Quantum bond vibrations in a C₁₈H₁₄ skeleton with one five-membered ring, one six-membered ring and one seven-membered ring

In a Su–Schrieffer–Heeger model without Coulomb terms, 18 π electrons in all, each of spin ½, move on 18 carbon atoms, bonded along 1–2–3–4–5–6–7–8–9–10–11–12–13–14–15–11, 3–18–17–16–5, 4–10. The one-electron matrix h has −t on each of the 20 bonds, and each t is the coordinate of its own untruncated oscillator, with the potential (t − 1)²/κ and the quantum ω. In units of an unstrained bond's hopping, κ = 0.6 and ω = 0.1. Enclose the ground energy E, counted from the free oscillators' zero-point energy.

Bounds are rounded outwards (lower ones down, upper ones up), and both terms of a bond's energy are rounded so as to lower it. The tables' gaps come from the printed numbers.

At t = 1, det(x + h) = (x² + x − 1)(x¹⁶ − x¹⁵ − 18x¹⁴ + 17x¹³ + 128x¹² − 113x¹¹ − 463x¹⁰ + 376x⁹ + 913x⁸ − 663x⁷ − 976x⁶ + 599x⁵ + 532x⁴ − 243x³ − 133x² + 34x + 12). The occupied Hückel levels are −2.445, −2.097, −1.766, −1.544, −1.266, −1.135, −0.656, −0.618, −0.542, which before rounding give −24.135. A Lewis structure that doubles 1–2, 3–18, 4–5, 6–7, 8–9, 10–11, 12–13, 14–15, 16–17, at t = 1.6, gives E ≤ −9·2.6 = −23.4.

At any geometry the electrons' energy is at least −tr|X|, with X = h − μ, and tr|X| ≤ tr(A + XA⁻¹X)/2 for every matrix A > 0. That is quadratic in the t's, so H lies above a set of softened harmonic oscillators. For μ = 0 and a diagonal A, each atom adds −A/2. A bond gains −ct², with c the mean of 1/A on its two atoms, and its ground energy is −c/(1 − κc) + (ω/2)(√(1 − κc) − 1).
A = 2.1, as in McClelland's bound, gives E ≥ −18·1.05 − 20(0.6667 + 0.0078) = −32.39. Better, take A = 1.5 on the one atom with one bond, 2 on the twelve atoms with two bonds and 2.4 on the five atoms with three bonds:
one bond of type 1–2: c = 7/12, 1 − κc = 13/20, energy −0.8975 − 0.0097
eight bonds of type 2–2: c = 1/2, 1 − κc = 7/10, energy −0.7143 − 0.0082
seven bonds of type 2–3: c = 11/24, 1 − κc = 29/40, energy −0.6322 − 0.0075
four bonds of type 3–3: c = 5/12, 1 − κc = 3/4, energy −0.5556 − 0.0067
So E ≥ −(1·1.5 + 12·2 + 5·2.4)/2 − 1·0.9072 − 8·0.7225 − 7·0.6397 − 4·0.5623 = −32.1643.

From above, relaxing the bonds to t = 1 + κp, with p the bond order, moves the levels to −3.26, −2.85, −2.43, −2.11, −1.75, −1.56, −0.98, −0.91, −0.75, at an elastic cost of 4.545. From the unrounded levels, that determinant gives E ≤ −28.659, and mixing in states with one phonon and one electron–hole pair gives E ≤ −28.717 (40 ms). The unrounded levels' HOMO–LUMO gap goes from 0.800 to 1.124. The tables give upper minus lower bound relative to the upper bound's gain over Hückel, here 4.582. The choice A = |X|, with μ at the Fermi level, makes the inequality exact at one geometry. At the relaxed one its diagonal is 1.45, 1.89, 2.09, 2.05, 2.12, 1.74, 1.82, 1.79, 1.77, 2.03, 2.04, 1.73, 1.77, 1.77, 1.73, 1.78, 1.86, 1.78. The first two rows are worked above, and each later bound is a separate certificate with a full matrix A.
A | E ≥ | gap
a number | −32.39 | 80%
by number of bonds | −32.1643 | 75%
|X| with every t ≈ 1.36 | −29.060 | 7.5%
|X| at the relaxed geometry | −28.917 | 4.4%
optimized (70 ms) | −28.911 | 4.2%

At the relaxed geometry the comparison potential touches the true one and is convex, so for classical nuclei that geometry is the global minimum (to 10⁻⁶ in energy). The optimized A leaves frequencies of 0.62 to 0.86 times ω. Against the determinant it loses 0.252, 1.7% of that in the potential's minimum and 98.3% in zero-point energy, while the phonon admixture gains 0.058. Uncertified:
bonds | Hückel p | relaxed t | mean t in the lower bound
1–2 | 0.90 | 1.56 | 1.55
2–3 | 0.42 | 1.22 | 1.22
3–4 | 0.53 | 1.32 | 1.32
3–18 | 0.64 | 1.40 | 1.39
4–5 | 0.52 | 1.32 | 1.32
4–10 | 0.49 | 1.29 | 1.29
5–6 | 0.52 | 1.30 | 1.29
5–16 | 0.57 | 1.34 | 1.34
6–7 | 0.71 | 1.45 | 1.44
7–8 | 0.59 | 1.33 | 1.33
8–9 | 0.69 | 1.43 | 1.42
9–10 | 0.57 | 1.33 | 1.33
10–11 | 0.48 | 1.30 | 1.29
11–12, 11–15 | 0.55 | 1.32 | 1.32
12–13, 14–15 | 0.70 | 1.44 | 1.43
13–14 | 0.60 | 1.34 | 1.34
16–17 | 0.69 | 1.42 | 1.42
17–18 | 0.63 | 1.37 | 1.37

one change | range of relaxed t | E ≥, relaxed A | E ≥, optimized A | E ≤ | gap
ω = 0.03 | as above | −28.737 | −28.736 | −28.677 | 1.3%
ω = 0.3 | as above | −29.432 | −29.389 | −28.816 | 12%
ω = 0.5 | as above | −29.946 | −29.844 | −28.899 | 20%
ω = 1 | as above | −31.232 | −30.909 | −29.063 | 37%
κ = 0.1 | 1.04 to 1.09 | −24.937 | −24.936 | −24.898 | 5.0%
κ = 0.2 | 1.08 to 1.18 | −25.735 | −25.734 | −25.662 | 4.7%
κ = 0.3 | 1.12 to 1.27 | −26.532 | −26.530 | −26.425 | 4.6%
κ = 1.2 | 1.37 to 2.14 | unstable | −33.670 | −33.322 | 3.8%
κ = 1.5 | 1.43 to 2.43 | unstable | −36.068 | −35.653 | 3.6%